Three protons and four neutrons in the 0f7/2 shell with J = 0 and J = 7 pairing: bounds on the lowest I = 1/2, T = 1/2 level

Three protons and four neutrons occupy one j = 7/2 orbit, a finite basis of 16 states, as in the simplest model of ⁴⁷V on a ⁴⁰Ca core. In MeV,
H = −n₀ − n₇,
where n_J counts the pairs of angular momentum J = 0, …, 7 (isospin 1 for even J, 0 for odd). Bound E, the lowest of the seven levels with total spin I = 1/2 and isospin T = 1/2.

Bounds are rounded outwards (lower ones down, upper ones up), and the certificate's collected terms down. Gaps and percentages come from the printed numbers.

⟨H⟩ depends only on the mean n_J ≥ 0, so minimizing it under any conditions that every state obeys bounds E from below. There are 7·6/2 = 21 pairs, so E ≥ 21·(−1) = −21. Written as a sum over pairs, T² fixes Y = n₀ + n₂ + n₄ + n₆ at T(T + 1)/2 + 3·7·5/8 = 27/2. Likewise I² fixes X = 2 n₁ + 6 n₂ + 12 n₃ + 20 n₄ + 30 n₅ + 42 n₆ + 56 n₇ at I(I + 1) + 7·5·j(j + 1) = 3/4 + 2205/4 = 552. These sum rules give −17.86, at n₀ = 145/14, n₆ = 22/7 and n₇ = 15/2.

The square of the rank-k multipole operator (k = 2, …, 7) can't be negative. Recoupled into pairs, it is G_k = 7 + 2 Σ R_k(J) n_J ≥ 0, with R_k(J) = −8(−1)^J{7/2 7/2 J; 7/2 7/2 k} (a 6j symbol). The isovector one (k ≥ 1) is G′_k = 21 + 2 (Σ_(J even) − 3 Σ_(J odd)) R_k(J) n_J ≥ 0. The SO(5) quasi-spin Casimir gives n₀ = [(7 − v)(15 − v)/4 + t(t + 1) − 3/4]/8 at seniority v and reduced isospin t. State counting allows (v, t) = (3, 1/2), (5, 3/2), (5, 1/2) and (7, 1/2), with n₀ = 3/2, 1, 5/8 and 0, so n₀ ≤ 3/2.

Of these 14 inequalities the minimum violates seven. Each step imposes the violated one that raises the bound most. Only the closest runners-up are named, and bounds come from the unrounded minima.
1. Imposing n₀ ≤ 3/2 gives E ≥ −9.00, at n₀ = 3/2, n₂ = 54/7, n₄ = 30/7 and n₇ = 15/2. In its place, G₇ (which was −14) would give −10.25, G′₁ (which was −33) would give −12.43 and G₅ (which was −14) would give −13.50.
2. G′₁ = 21 − (126 n₀ − 354 n₁ + 102 n₂ − 234 n₃ + 46 n₄ − 18 n₅ − 42 n₆ + 294 n₇)/63 is −32.6 there. Imposing G′₁ ≥ 0 gives E ≥ −6.63, at n₀ = 3/2, n₁ ≈ 2.38, n₂ = 433/64, n₆ = 335/64 and n₇ ≈ 5.12. In its place, G₇ (which was −3.8) would give −8.18.
3. G₃ = 7 − (462 n₀ + 286 n₁ + 22 n₂ − 186 n₃ − 202 n₄ + 6 n₅ + 238 n₆ − 98 n₇)/231 is −2.81 there. Imposing G₃ ≥ 0 gains nothing, but moves the minimum to n₀ = 3/2, n₁ ≈ 2.38, n₂ ≈ 5.48, n₄ ≈ 2.11, n₆ ≈ 4.41 and n₇ ≈ 5.12.
4. G′₂ = 21 + (210 n₀ − 510 n₁ + 98 n₂ − 30 n₃ − 70 n₄ + 330 n₅ − 70 n₆ − 294 n₇)/105 is −1.13 there. Imposing G′₂ ≥ 0 gives E ≥ −6.59, at n₀ = 3/2, n₁ ≈ 2.21, n₂ ≈ 5.64, n₃ ≈ 0.206, n₄ ≈ 1.84, n₆ ≈ 4.52 and n₇ ≈ 5.08.
Now all 14 hold. For a certificate, subtract the conditions with rounded multipliers, collect terms, and give all 21 pairs the lowest coefficient:
H ≥ H − 0.9759 (3/2 − n₀) − 0.08949 G′₁ − 0.02486 G₃ − 0.0339 G′₂ − 0.4372 (Y − 27/2) + 0.00353 (X − 552)
≥ −0.2755 − 0.3004 n₀ − 0.3004 n₁ − 0.3005 n₂ − 0.3004 n₃ − 0.3004 n₄ − 0.0256 n₅ − 0.3004 n₆ − 0.3004 n₇
≥ −0.2755 − 21·0.3005 ≥ −6.59.
Leaving out one group at a time, the linear program falls to −8.18 without the G′_k, to −8.07 without seniority and to −6.63 without the odd-rank G_k, and can spare the even-rank G_k.

Trial states in this sector bound E from above. One of greatest G₂, with n_J ≈ 0.80, 0.95, 4.43, 1.88, 3.27, 1.40, 5.00, 3.28, gives E ≤ −4.07. The best I = 1/2, T = 1/2 vector in 313 determinants (0.1 s), with n_J ≈ 1.31, 0.84, 2.72, 1.93, 4.81, 1.77, 4.66, 2.96, gives E ≤ −4.27. The best vector's excess of 2.32 MeV over −6.59 comes from the certificate's terms (multiplier times value in the unrounded state), led by 0.08949·12.1 for G′₁ (47%), 0.2749·1.77 for n₅ (21%), 0.0339·12.5 for G′₂ (18%), 0.9759·0.187 for (3/2 − n₀) (8%) and 0.02486·5.25 for G₃ (6%).

For O of the form a†a†a† (T1) or a†a†a (T2), the three-body terms of O†O + OO† ≥ 0 cancel, which leaves 37 matrix conditions on the n_J, of size ≤ 8. Step 4 violates 23, above all T2 at rank 9/2 and isospin 1/2. That one implies 8 n₀ + 50 n₁ − 26 n₂ + 154 n₃ − 4 n₄ + 77 n₅ + 20 n₆ − 54 n₇ ≥ 0, where step 4 has −184, and this cut alone gives −6.34. With all 37, a minimum (uncertified) has n_J ≈ 1.50, 1.21, 4.93, 1.38, 2.33, 0.65, 4.74, 4.26.
conditions | E ≥ | gap | time
sum rules | −17.86 | 2059% | <1 ms
linear program | −6.59 | 352% | 2 ms
+ T1 | −6.07 | 273% | 30 ms
+ T2 | −5.76 | 226% | 80 ms
Gaps to the upper bound are shares of the 0.66 MeV of binding below −3.61, the mean energy of all T = 1/2 states. So −5.76 ≤ E ≤ −4.27 MeV, with the lower bound from the T2 row, whose own certificate isn't printed.

For 7 nucleons and I = 1/2, each isospin has its own value of Y, and so its own two lower bounds and upper bound:
T | levels | linear program | + T1, T2 | E ≤
1/2 | 7 | −6.59 | −5.76 | −4.27
3/2 | 4 | −5.43 | −4.71 | −3.58
5/2 | 1 | −3.44 | −2.54 | −1.71
The best trial state has T = 1/2, but these figures don't exclude T = 3/2 as the lowest.